A sum of squares for two coupled anharmonic coordinates

(a) A particle in two dimensions has H = −∇² + V with V = 4x²y² + 4xy² + x²/4 + 9y² (ħ²/2m = 1). E₀ is its lowest energy. Enclose E₀ between a sum of squares and a Gaussian.
(b) As in (a), with V = 4x²y² + 4xy² + x²/2 + 9y².
(c) As in (a), with V = 4x²y² + 4xy² + 2x² + 9y².

Bounds are rounded outwards (lower ones down, upper ones up). Gaps and percentages come from the rounded numbers as printed.

(a) For any real vector field W, H = ΣAᵢ†Aᵢ + U with Aᵢ = ∂ᵢ + Wᵢ and U = V + div W − |W|². So E₀ ≥ min U.

W = (x/2, y/2) has div W = 1 and |W|² = x²/4 + y²/4, so
  U = 4x²y² + 4xy² + 35y²/4 + 1
    = 4(xy + y/2)² + 31y²/4 + 1
and E₀ ≥ 1.

W = (x/2, 14y/5) has div W = 33/10 and |W|² = x²/4 + 196y²/25, so
  U = 4x²y² + 4xy² + 29y²/25 + 33/10
    = 4(xy + y/2)² + 4y²/25 + 33/10
and E₀ ≥ 33/10 = 3.3.

Upper bound. Let ψ² be Gaussian with variances (α, β) and mean (x₀, 0), so that its kinetic energy is 1/(4α) + 1/(4β). Here ⟨V⟩ = 4x₀²β + 4αβ + 4x₀β + x₀²/4 + α/4 + 9β. With α = 1/2, β = 1/6 and x₀ = −1/3, E₀ ≤ (1/2 + 3/2) + (11/27 − 2/9 + 11/72 + 3/2) = 829/216 < 3.84.

So 3.30 ≤ E₀ ≤ 3.84, a gap of 14% of the zero-point energy. Numerically (uncertified) E₀ ≈ 3.805. On the same scale the lower bounds 1.00 and 3.30 miss it by 74% and 13%, and the upper by 0.92%.

(b) W = (2x/3, 2y/3) has div W = 4/3 and |W|² = 4x²/9 + 4y²/9, so
  U = 4x²y² + 4xy² + x²/18 + 77y²/9 + 4/3
    = 4(xy + y/2)² + x²/18 + 68y²/9 + 4/3
and E₀ ≥ 4/3 > 1.33.

W = (7x/10, 14y/5) has div W = 7/2 and |W|² = 49x²/100 + 196y²/25, so
  U = 4x²y² + 4xy² + x²/100 + 29y²/25 + 7/2
    = 4(xy + y/2)² + x²/100 + 4y²/25 + 7/2
and E₀ ≥ 7/2 = 3.5.

Upper bound. Here ⟨V⟩ = 4x₀²β + 4αβ + 4x₀β + x₀²/2 + α/2 + 9β. With α = 1/2, β = 1/6 and x₀ = −1/4, E₀ ≤ (1/2 + 3/2) + (3/8 − 1/6 + 9/32 + 3/2) = 383/96 < 3.99.

So 3.50 ≤ E₀ ≤ 3.99, a gap of 12% of the zero-point energy. Numerically (uncertified) E₀ ≈ 3.958. On the same scale the lower bounds 1.33 and 3.50 miss it by 66% and 12%, and the upper by 0.81%.

(c) W = (4x/3, 4y/3) has div W = 8/3 and |W|² = 16x²/9 + 16y²/9, so
  U = 4x²y² + 4xy² + 2x²/9 + 65y²/9 + 8/3
    = 4(xy + y/2)² + 2x²/9 + 56y²/9 + 8/3
and E₀ ≥ 8/3 > 2.666.

W = (7x/5, 113y/40) has div W = 169/40 and |W|² = 49x²/25 + 12769y²/1600, so
  U = 4x²y² + 4xy² + x²/25 + 1631y²/1600 + 169/40
    = 4(xy + y/2)² + x²/25 + 31y²/1600 + 169/40
and E₀ ≥ 169/40 = 4.225.

Upper bound. Here ⟨V⟩ = 4x₀²β + 4αβ + 4x₀β + 2x₀² + 2α + 9β. With α = 1/3, β = 1/6 and x₀ = −1/6, E₀ ≤ (3/4 + 3/2) + (13/54 − 1/9 + 13/18 + 3/2) = 497/108 < 4.602.

So 4.225 ≤ E₀ ≤ 4.602, a gap of 8.2% of the zero-point energy. Numerically (uncertified) E₀ ≈ 4.5734. On the same scale the lower bounds 2.666 and 4.225 miss it by 42% and 7.6%, and the upper by 0.63%.